15 pairs in 30 evenly spaced levels, with two bands

A grain has 30 twofold levels at ε₁, …, ε₃₀ = 0, 1, …, 29. With b_i† creating a pair in level i and n_i = b_i†b_i = 0 or 1, H = Σ 2ε_i n_i − Σ G_ij b_i†b_j, where G_ij = 0.8 among odd levels, 0.4 among even ones and −0.3 between the two. Bound the lowest energy E of 30 electrons that are all paired (1.6×10⁸ states).

Bounds are rounded outwards (lower ones down, upper ones up). Gaps come from the printed numbers.

The best single filling of 15 levels gives E ≤ 210 − 9.2 = 200.8. Second-order perturbation theory lowers that by 0.8²/4 + 0.8²/8 + 0.8²/8 + 0.8²/12 + … (225 terms) ≈ 2.436, to 198.364, which the bounds below show to be over E. ⟨H⟩ is linear in the positive matrix P_ij = ⟨b_i†b_j⟩ of trace 15, and a single pair's energies are ≥ −2.24, 1.36, 2.90, 5.48, …, so E ≥ 15·(−2.24) = −33.60. Yang's cap of 15·16/30 = 8 on P's eigenvalues gives E ≥ 8·(−2.24) + 7·1.36 ≥ −8.40.

Projected BCS gives E ≤ 193.321, a gain of 7.479 on the single filling, and gaps are shares of that. Minimizing ⟨H⟩ under more and more conditions that every state obeys (⪰ 0 marks a Gram matrix) gives lower bounds:
(1) P ⪰ 0, ⟨n_i⟩ ≤ 1 and Σ⟨n_i⟩ = 15 (465 moments, 0.3 s): E ≥ 67.396, gap 1684%. This optimum has |P(1,2)| = 1.00, above √((1 − ⟨n₁⟩)(1 − ⟨n₂⟩)) = √((1 − 1.00)(1 − 1.00)), which (2) forbids.
(2) Holes, ⟨b_i b_j†⟩ ⪰ 0 (465 moments, 0.4 s): E ≥ 182.787, gap 141%.
(3) Positive density matrices for all 435 sets of two levels (900 moments, 2 s): E ≥ 182.787, no gain to these digits.
(4) ⟨n_i n_j⟩ ⪰ 0 and Σ_j ⟨n_i n_j⟩ = 15⟨n_i⟩ (900 moments, 2 s): E ≥ 191.811, gap 20%. This optimum violates (5), with the eigenvalue −0.027 at k = 14.
(5) The 60 matrices ⟨m b_i†b_j + (1 − m) b_j b_i†⟩ ⪰ 0, with m = n_k or 1 − n_k and i, j ≠ k (900 moments, 5 s): E ≥ 191.818, gap 20%.
At (5), dropping (2) gives 191.671, (3) gives 183.282 and (4) gives 188.628.

Some of the moments at some of these optima (uncertified), beside the trial states':
optimum | (1) | (2) | (4) | projected BCS
⟨n₁⟩ | 1.00 | 0.93 | 0.98 | 0.98
⟨n₁₂⟩ | 0.58 | 0.63 | 0.91 | 0.92
⟨n₁₃⟩ | 1.00 | 0.50 | 0.80 | 0.79
⟨n₁₄⟩ | 0.27 | 0.50 | 0.78 | 0.80
⟨n₁₅⟩ | 0.56 | 0.50 | 0.61 | 0.59
⟨n₁₆⟩ | 0.15 | 0.50 | 0.34 | 0.34
⟨n₁₇⟩ | 0.34 | 0.50 | 0.30 | 0.32
⟨n₁₈⟩ | 0.10 | 0.50 | 0.13 | 0.11
⟨n₁₉⟩ | 0.23 | 0.50 | 0.17 | 0.17
⟨n₃₀⟩ | 0.02 | 0.02 | 0.01 | 0.01
P(15,1) | 0.75 | 0.18 | 0.08 | 0.08
P(15,14) | −0.39 | −0.50 | −0.19 | −0.22
P(15,16) | −0.29 | −0.50 | −0.29 | −0.27
P(15,17) | 0.44 | 0.50 | 0.34 | 0.26
P(15,30) | −0.11 | −0.11 | −0.05 | −0.05
P's top eigenvalue | 15.00 | 7.12 | 2.91 | 2.79

In all, E is 191.818 to 193.321, with the lower bound from step (5), whose own certificate isn't printed. Other sectors are bounded by separate runs of step (5) and of the trial states. A single electron added to level 16 blocks it and brings ε = 15, for an energy of 208.745 to 209.983, while 15 pairs have 191.818 to 193.321 and 16 have 221.292 to 222.777. The first minus the mean of the other two, an odd–even difference, is 0.696 to 3.428, so an unpaired electron in this level costs energy.